A particle in a convex octagon

The vertices are A(3, 0), B(4, 0), C(9, 2), D(9, 3), E(7, 8), F(2, 8), G(0, 6) and H(0, 1). Bound the lowest eigenvalue λ of the continuum −∇² with hard walls.

Bounds are rounded outwards (lower ones down, upper ones up), and mean energies are rounded up. Gaps and errors come from the printed bounds.

Each side has a linear function d that vanishes on it, and a point's distance from it is d/|∇d|.

side | function | length | value at (4, 4) | length/distance
AB | d₁ = y | 1 | 4 | 1/4
BC | d₂ = 5y + 8 − 2x | √29 | 20 | 29/20
CD | d₃ = 9 − x | 1 | 5 | 1/5
DE | d₄ = 51 − 5x − 2y | √29 | 23 | 29/23
EF | d₅ = 8 − y | 5 | 4 | 5/4
FG | d₆ = x + 6 − y | 2√2 | 6 | 2/3
GH | d₇ = x | 5 | 4 | 5/4
HA | d₈ = x + 3y − 3 | √10 | 13 | 10/13

The area is S = 58.5, the perimeter P = 28.761, and the last column adds up to Q = 7.0968. As d₂ + 5d₅ + 2d₇ = 48, the inradius is R ≤ 48/(√29 + 5 + 2) ≤ 3.876. With j = 2.4048255… the first zero of J₀, the classical inequalities for convex regions give:

name | inequality | bound
Hersch | λ ≥ (π/2R)² | 0.1642
Makai | λ ≥ (πP/4S)² | 0.1490
Faber–Krahn | λ ≥ πj²/S | 0.3105
Pólya–Szegő | λ ≤ j²Q/2S | 0.3508
Pólya | λ ≤ (πP/2S)² | 0.5964

Next, |∇ψ|² = (∂yψ)² + (∂xψ)². The longest chords in these directions are 8×(0, 1) (between B and (4, 8)) and 9×(1, 0) (between D and (0, 3)). On a chord t×v, the squared derivative along v costs at least π²/t², so λ ≥ π²(1/64 + 1/81) ≥ 0.2760.

Barta's bound is the infimum of −∇²φ/φ for a positive φ. With φ = d₁^0.1 d₂^0.7 d₃^0.4 d₄^0.6 d₅^0.8 d₆^0.3 d₇^0.8 d₈^0.4 that ratio is

0.09/d₁² + 6.09/d₂² + 0.24/d₃² + 6.96/d₄² + 0.16/d₅² + 0.42/d₆² + 0.16/d₇² + 2.4/d₈² − 0.7/(d₁d₂) + 0.24/(d₁d₄) + 0.16/(d₁d₅) + 0.06/(d₁d₆) − 0.24/(d₁d₈) − 1.12/(d₂d₃) + 5.6/(d₂d₅) + 2.94/(d₂d₆) + 2.24/(d₂d₇) − 7.28/(d₂d₈) − 2.4/(d₃d₄) + 0.24/(d₃d₆) + 0.64/(d₃d₇) + 0.32/(d₃d₈) − 1.92/(d₄d₅) + 1.08/(d₄d₆) + 4.8/(d₄d₇) + 5.28/(d₄d₈) − 0.48/(d₅d₆) + 1.92/(d₅d₈) − 0.48/(d₆d₇) + 0.48/(d₆d₈) − 0.64/(d₇d₈).

Exact Bernstein coefficients on 14 triangles show it to be at least 0.244. At (4.3, 4.4), where d = (4.4, 21.4, 4.7, 20.7, 3.6, 5.9, 4.3, 14.5), it is 0.2447. This bound is below Faber–Krahn's.

Crouzeix–Raviart elements prove λ₂ ≥ 0.768, so Temple's bound is mean − variance/(0.768 − mean). The trial states are d₁d₂d₃d₄d₅d₆d₇d₈ times a polynomial. The mean energy and variance below belong to the polynomial that is best for Temple, and Rayleigh's upper bound has its own.

degree | terms | mean | variance | Temple | Rayleigh | gap/Rayleigh | time
0 | 1 | 0.3763 | 0.07283 | 0.1903 | 0.3763 | 49% | 10 ms
1 | 3 | 0.3820 | 0.0725 | 0.1941 | 0.3648 | 47% | 20 ms
2 | 6 | 0.3627 | 0.0608 | 0.2126 | 0.3403 | 38% | 20 ms
4 | 15 | 0.3676 | 0.0484 | 0.2467 | 0.3303 | 25% | 20 ms
6 | 28 | 0.3704 | 0.0408 | 0.2677 | 0.3269 | 18% | 40 ms
8 | 45 | 0.3714 | 0.0367 | 0.2788 | 0.3255 | 14% | 70 ms

Lehmann–Goerisch with 1091 quintic finite-element functions gives 0.3240783 ≤ λ ≤ 0.3240787. Measured from the latter, Temple's error at degree 8 is about 32 times Rayleigh's. At A, with 161.6°, ψ grows as r^1.11, but these polynomials as r².